Moment hierarchy for the spin-2 Heisenberg model on the stacked J₁–J₂ honeycomb lattice, J = (−1, 0.4, 0.8)

Spins 2 sit on the infinite stacked J₁–J₂ honeycomb lattice (identical layers directly above each other). Its 3D cell has two sites (A1, A2), and A2(−1,0,0) is A2 shifted by (−1,0,0) cells. Each cell's eleven bonds form three symmetry classes:
class 1, J₁ = −1: A1–A2, A1–A2(−1,0,0), A1–A2(0,−1,0) (in a layer, making sheets)
class 2, J₂ = 0.4: A1–A1(1,0,0), A1–A1(0,1,0), A1–A1(1,−1,0), A2–A2(1,0,0), A2–A2(0,1,0), A2–A2(1,−1,0) (in a layer, making sheets)
class 3, J₃ = 0.8: A1–A1(0,0,1), A2–A2(0,0,1) (between layers, making chains)
H = Σ J Sᵢ·Sⱼ counts each bond once, with ħ = 1. Bound the ground-state energy per site, e.

Bounds and proved ranges are rounded outwards (lower ends down, upper ends up), and a tiny safety margin can shift even round values. Gaps and percentages come from the printed numbers.

Let c₁, c₂, c₃ be the means of ⟨S·S⟩ over each class. Then e = −1.5 c₁ + 1.2 c₂ + 0.8 c₃. Adding angular momenta shows −c₁ ≥ −4 on a bond, 2c₃ ≥ −10 on a two-arm star (A1, A1(0,0,1), A1(0,0,−1)) and 3c₂ ≥ −9 on a triangle (A1, A1(1,0,0), A1(1,−1,0)). Multiplying by 1.5, 0.4 and 0.4 and summing gives e ≥ −13.6000.

Any state bounds e from above. These repeat a unit along the given cell vectors, perhaps with commuting or disjoint gates on top, so that interval arithmetic can evaluate them on the infinite lattice.
optimized unit | repeated by | e ≤
four unentangled spins | (1,0,0) (0,1,1) (0,1,−1) | −6.8 + 10⁻⁶
four spins with 22 commuting gates exp(−iθSᶻSᶻ), one a bond, in local axes | (1,0,0) (0,1,1) (0,1,−1) | −7.1695
two 6-site and one 4-site cluster | (2,−2,0) (1,1,0) (0,0,2) | −7.0025
two 6-site and one 4-site cluster joined by eight 2-site gates | (2,−2,0) (1,1,0) (0,0,2) | −7.1160

The matrix ⟨P†Q⟩ over any list of operators is positive semidefinite in every state. A ground state averaged over symmetries keeps its energy, so entries can be equated under translations and 24 point operations, and many vanish or coincide by spin symmetries and time reversal. Optimizing over the remaining entries, or moments, is a semidefinite program, whose dual certificate is verified in interval arithmetic. The list is centred on A1, with 1 included, and reach is the sum of an operator's sites' distances from the centre, in bonds. For example, with A1, A2, A1(1,0,0) as sites 0 to 2, the matrix's real part, summed over components, includes
P \ Q | S₀ | S₁ | S₂ | iS₀×S₁ | iS₀×S₂
S₀ | 6 | c₁ | c₂ | −c₁ | −c₂
S₁ | c₁ | 6 | c₁ | c₁ | 0
S₂ | c₂ | c₁ | 6 | 0 | c₂
iS₀×S₁ | −c₁ | c₁ | 0 | 36 − c₁ − ⟨(S₀·S₁)²⟩ | 6c₁ − Re⟨(S₀·S₁)(S₀·S₂)⟩
iS₀×S₂ | −c₂ | 0 | c₂ | 6c₁ − Re⟨(S₀·S₁)(S₀·S₂)⟩ | 36 − c₂ − ⟨(S₀·S₂)²⟩

rung | operators added (how many) | moments | e ≥ | relative gap to −7.1695 | uncertified c₁, c₂, c₃ | seconds
1 | Sᵢ to reach 1 (12) | 10 | −10.2751 | 43% | 2.50, −1.44, −6.00 | <0.1
2 | Sᵢ to reach 2 (53) | 41 | −10.2751 | 43% | 2.50, −1.44, −6.00 | <0.1
3 | Sᵢ·Sⱼ on bonds to reach 3 (106) | 266 | −10.2751 | 43% | 2.50, −1.44, −6.00 | 0.1
4 | Sᵢ×Sⱼ on bonds to reach 2 (26) | 311 | −7.7813 | 8.5% | 1.72, −1.21, −4.69 | 0.3
5 | rank-2 SᵢSⱼ on bonds to reach 2 (26) | 311 | −7.7812 | 8.5% | 1.72, −1.21, −4.69 | 0.3
6 | products of spins two steps apart to reach 2 (243) | 1382 | −7.6635 | 6.9% | 1.69, −1.23, −4.57 | 3
7 | Sᵢ to reach 3 (148); Sᵢ·Sⱼ on bonds to reach 4 (172); Sᵢ×Sⱼ on bonds to reach 3 (106); rank-2 SᵢSⱼ on bonds to reach 3 (106); three-spin products to reach 2 (220) | 3998 | −7.4815 | 4.4% | 1.65, −1.17, −4.50 | 46
Rank 2 is the symmetric traceless part of the tensor product, and pairs two steps apart get all three products. Three-spin products live on connected triples, as Sᵢ(Sⱼ·Sₖ) and Sᵢ·(Sⱼ×Sₖ). The levels of a two-arm star require 2c₃ ≥ −10, but rungs 1, 2 and 3 have −12.00, −12.00 and −12.00. Rung 4 has −9.38.

Starting from rung 6's −7.6635, each group of operators is either dropped or extended by one shell, and the extensions' gains were used to choose rung 7:
operators | e ≥ if dropped | next reach (how many) | moments | e ≥ if extended
Sᵢ | −9.6268 | 3 (148) | 1446 | −7.5182
Sᵢ·Sⱼ on bonds | −7.9367 | 4 (172) | 1802 | −7.6635
Sᵢ×Sⱼ on bonds | −7.9373 | 3 (106) | 2220 | −7.5528
rank-2 SᵢSⱼ on bonds | −7.6635 | 3 (106) | 2220 | −7.6634
products of spins two steps apart | −7.7812 | not run | – | –
three-spin products | absent | 2 (220) | 1829 | −7.6307
Dropping Sᵢ costs most, 1.9633 or 397% of that rung's gap. Of the extensions that were run, that of Sᵢ gains most, 0.1453 or 29% of that rung's gap.

Rung 7 raises the −13.6000 worked out above to −7.4815, with a separate certificate that isn't printed. So −7.4815 ≤ e ≤ −7.1695, which is 0.3695 to 0.6815 below the unentangled state's −6.8. Minimizing and maximizing a mean under rung 6 and e ≤ −7.1695 bounds it too.
symmetry-averaged mean | rung 7, uncertified | best trial state | proved range
c₁ | 1.652 | 1.393 | 0.764 to 2.544
c₂ | −1.171 | −1.367 | −2.050 to 0.251
c₃ | −4.498 | −4.300 | −4.853 to −3.706
S·S on A1–A2(0,0,1) (2 steps) | −1.624 | not run | −2.649 to −0.658
S·S on A1–A2(1,−1,0) (2 steps) | −1.919 | not run | −4.413 to −0.165
S·S on A1–A2(1,−1,1) (3 steps) | 1.888 | not run | ≥ −0.075
S·S on A1–A2(0,0,2) (3 steps) | 1.519 | not run | not run

At other values of J₃, rung 6 and a state with commuting gates, its repeating unit and angles chosen afresh for each row, give these bounds, beside the rung's uncertified means:
J₃ | e ≥ | e ≤ | relative gap | c₁ | c₂ | c₃ | S·S on A1–A2(0,0,1)
0.2 | −4.9886 | −4.6565 | 7.1% | 1.66 | −1.37 | −4.22 | −1.57
0.4 | −5.8583 | −5.4751 | 7.0% | 1.68 | −1.30 | −4.43 | −1.65
0.6 | −6.7541 | −6.3151 | 7.0% | 1.69 | −1.26 | −4.52 | −1.68
1 | −8.5821 | −8.0342 | 6.8% | 1.68 | −1.21 | −4.61 | −1.67
1.2 | −9.5077 | −8.9063 | 6.8% | 1.67 | −1.20 | −4.64 | −1.67
1.6 | −11.3750 | −10.6662 | 6.6% | 1.64 | −1.17 | −4.69 | −1.65